Two electrons in a triple well, in one dimension

Two electrons (ħ = m = 1) move in the continuum on the whole line, in the potential v(x) = −3/cosh²(x + 3) − 3/cosh²(x) − 3/cosh²(x − 3). They have the softened Coulomb repulsion w(r) = 1/√(r² + 1). E is the lowest singlet, and E′ the lowest triplet.

Bounds, including those on v, orbital energies and Onsager's cost, are rounded outwards (lower ones down, upper ones up). Gaps come from the printed numbers.

Cutting the line at ±7 with Neumann conditions can only lower E, and v ≥ −0.005 outside. With one or two electrons out there, their repulsion dropped and the rest bounded as below, the energy is at least −2.165 − 0.005 = −2.170 or −2 × 0.005 = −0.010. So a lower bound for |x| < 7 holds on the whole line, up to −2.170.

Inside the cuts, orbitals 1 to 5 have energies of at least −2.165, −2.064, −2.000, −0.877, −0.564. Dropping w gives E ≥ −2 × 2.165 = −4.330.

Onsager: w is positive definite, so the two electrons with countercharges 0.6, 0.6 and 0.6 at −3, 0 and 3 have energy ≥ 0, self-terms included. In place of their repulsion, v gains 0.6w(|x + 3|) + 0.6w(|x|) + 0.6w(|x − 3|), at a cost of ½(2 + 0.6² + 0.6² + 0.6²)w(0) + 0.72w(3) + 0.36w(6) ≤ 1.827. The new levels inside the cuts give E ≥ −2 × 1.285 − 1.827 = −4.397, worse than dropping w.

A preliminary trial state gives E ≤ −3.99. Bazley's inequality w ≥ P[P(w + c)⁻¹P]⁻¹P − c holds for any projection P and shift c > 0. If P keeps the orbital products with energy under the cutoff −3.99 + c, all others stay at or above −3.99, and a finite matrix gives the bound. For the orbitals (1,1) alone, ⟨w⟩ ≈ 0.583 would become 1/0.48865 − 1.5 ≈ 0.546 at c = 1.5. The cutoff −2.49 keeps twelve singlets and gives −3.993. The best trial state's main configurations in the first eight orbitals have these uncertified weights.
orbitals | energy | in that matrix's lowest state | in the best trial state
(1,1) | −2 × 2.165 = −4.330 | 0.3557 | 0.3551
(2,2) | −2 × 2.064 = −4.128 | 0.3397 | 0.3400
(1,3) | −2.165 − 2.000 = −4.165 | 0.2881 | 0.2883
(3,3) | −2 × 2.000 = −4.000 | 0.0162 | 0.0162
(1,5) | −2.165 − 0.564 = −2.729 | 0.0003 | 0.0003
all others | – | under 0.0005 | 0.0001

Rayleigh–Ritz with walls at ±7 gives upper bounds, and gaps are relative to w's effect, 0.337.
c | cutoff | Neumann states | lower | upper | gap | time
1.5 | −2.49 | 12 | −3.99287 | −3.99267 | 0.059% | 50 ms
3 | −0.99 | 31 | −3.992828 | −3.992806 | 0.0065% | 50 ms
10 | 6.01 | 148 | −3.9928252 | −3.9928159 | 0.0028% | 0.11 s
So −3.9928252 ≤ E ≤ −3.9928159. The trial state has ⟨w⟩ ≈ 0.214 and largest natural occupations 1.305, 0.680, 0.014, under 0.001, with 0.86, 0.28 and 0.86 electrons nearest to x = −3, 0 and 3.

The same method encloses the other state.
state | bound without w (inside the cuts) | main orbitals and weight | lower | upper | minus E
lowest triplet | −4.229 | (1,2), 79% | −3.9891736 | −3.9891641 | [0.0036423, 0.0036611]

Other repulsions give:
w | E | E′ − E
0.1/√(r² + 1) | [−4.27486, −4.27485] | [0.07448, 0.07451]
0.25/√(r² + 1) | [−4.20525, −4.20523] | [0.04495, 0.04499]
0.5/√(r² + 1) | [−4.11697, −4.11696] | [0.01867, 0.01870]
1.5/√(r² + 1) | [−3.89287, −3.89285] | [0.00092, 0.00096]